Anisotropic two-mode Rabi model with a Kerr term: lowest level of a sector

A doublet (σz = ±1, σ₊ = σ₋† = |↑⟩⟨↓|) couples to untruncated oscillators a and b. In units of a's quantum,
H = a†a + b†b + 0.25σz + 0.25a†²a² + 0.4(abσ₊ + a†b†σ₋) + 0.25(a†b†σ₊ + abσ₋).
Enclose the lowest energy E among the states that H connects to |0,0,↑⟩ (no quanta in a, none in b).

Bounds, which may include a small safety margin, are rounded outwards (lower ones down, upper ones up). Gaps, misses and percentage errors come from the printed numbers.

abσ₋ annihilates |0,0,↑⟩, and a†b†σ₋ and a†b†σ₊ alternately generate |0,0,↑⟩, |1,1,↓⟩, |2,2,↑⟩, |3,3,↓⟩, |4,4,↑⟩, …. In this chain d(n) = ⟨n|H|n⟩ and β(n) = ⟨n−1|H|n⟩², counting sites from 0.
|2j,2j,↑⟩: d(2j) = 2j + 2j + 0.25 + 0.25(2j)(2j−1) = j² + 3.5j + 0.25, β(2j) = 0.0625(2j)².
|2j+1,2j+1,↓⟩: d(2j+1) = (2j+1) + (2j+1) − 0.25 + 0.25(2j+1)(2j) = j² + 4.5j + 1.75, β(2j+1) = 0.16(2j+1)².
Thus d = 0.25, 1.75, 4.75, 7.25, 11.25, 14.75, 19.75, 24.25, … and β = 0, 0.16, 0.25, 1.44, 1, 4, 2.25, 7.84, ….

For any weight q > 0, a link can lower the energy by at most qψ(n)² + (β/q)ψ(n−1)², by a completed square. So H ≥ diag R, with R(n) = d(n) − q(n) − β(n+1)/q(n+1) and q(0) = 0. The weights q(2j) = 1.25(2j) and q(2j+1) = 1.25(2j+1) give
R(2j) = j² + 3.5j + 0.25 − 1.25(2j) − 0.128(2j+1) = j² + 0.744j + 0.122,
R(2j+1) = j² + 4.5j + 1.75 − 1.25(2j+1) − 0.05(2j+2) = j² + 1.9j + 0.4.
So R = 0.122, 0.4, 1.866, 3.3, 5.61, … and E ≥ R(0) = 0.122.

Now keep sites 0 to 3 exact. For the tail, q(2j) = 2(2j) and q(2j+1) = 2(2j+1) give
R(2j) = j² + 3.5j + 0.25 − 2(2j) − 0.08(2j+1) = j² − 0.66j + 0.17,
R(2j+1) = j² + 4.5j + 1.75 − 2(2j+1) − 0.03125(2j+2) = j² + 0.4375j − 0.3125.
Beyond site 3, R(n) ≥ R(4) = 2.85 ≥ x = 0.1464, so there the pivots of H − x, eliminated inwards by p(n) = d(n) − x − β(n+1)/p(n+1), are at least q(n). From q(4) = 8, rounding down:
p(3): 7.1036 − 1/8 → 6.9786
p(2): 4.6036 − 1.44/6.9786 → 4.3972
p(1): 1.6036 − 0.25/4.3972 → 1.5467
p(0): 0.1036 − 0.16/1.5467 → 0.0001
All are positive, so E ≥ 0.1464. The state ψ = (200, −52, 6, −1) has Σψ² = 42741 and Σdψ² = 10000 + 4732 + 171 + 7.25 = 14910.25, and the links subtract 2(10400√0.16 + 312√0.25 + 6√1.44) ≥ 8646.4, so ⟨H⟩ ≤ (14910.25 − 8646.4)/42741 ≤ 0.1466.

The coupling lowers the level by S = d(0) − E ≈ 0.103. Each row is a separate certificate, whose pivots keep more digits than the worked ones.
last site kept | lower (pivots) | upper (chain cut there) | gap/S | time
1 | 0.1461 | 0.1501 | 0.039 | 7 ms
2 | 0.14651 | 0.14671 | 0.0019 | 4 ms
3 | 0.1465470 | 0.1465501 | 3.0e-5 | 3 ms
4 | 0.146547837 | 0.146547918 | 7.9e-7 | 5 ms

The bound 0.122 misses by 24% of S, of which 77% is ⟨R⟩ − R(0) and 23% the dropped squares. Uncertified, ⟨a†a⟩ ≈ 0.0643, ⟨b†b⟩ ≈ 0.0643 and ⟨σz⟩ ≈ 0.875.

Second-order perturbation theory about site 0 gives 0.25 − 0.16/1.5 ≈ 0.143333, which is too low by 3.1% of S. Fourth order adds (0.16/1.5²)(0.16/1.5 − 0.25/4.5) ≈ 0.003635, and the sum, 0.146968, is too high by 0.41% of S. Without the even links (rotating-wave approximation) the lowest level is in the pair |0,0,↑⟩, |1,1,↓⟩, at 1 − √(0.75² + 0.16) ≈ 0.1500, which is too high by 3.4% of S.

With the couplings scaled by λ, new round weights, and the miss and S taken from each row's upper bound:
λ | bound from the least R | E | its miss/S
0.25 | 0.24200 | [0.24334, 0.24335] | 20%
0.5 | 0.21800 | [0.22355, 0.22356] | 21%
1.5 | 0.0100 | [0.0241, 0.0242] | 6.3%
2 | −0.250 | [−0.140, −0.139] | 29%
3 | −0.710 | [−0.598, −0.597] | 13%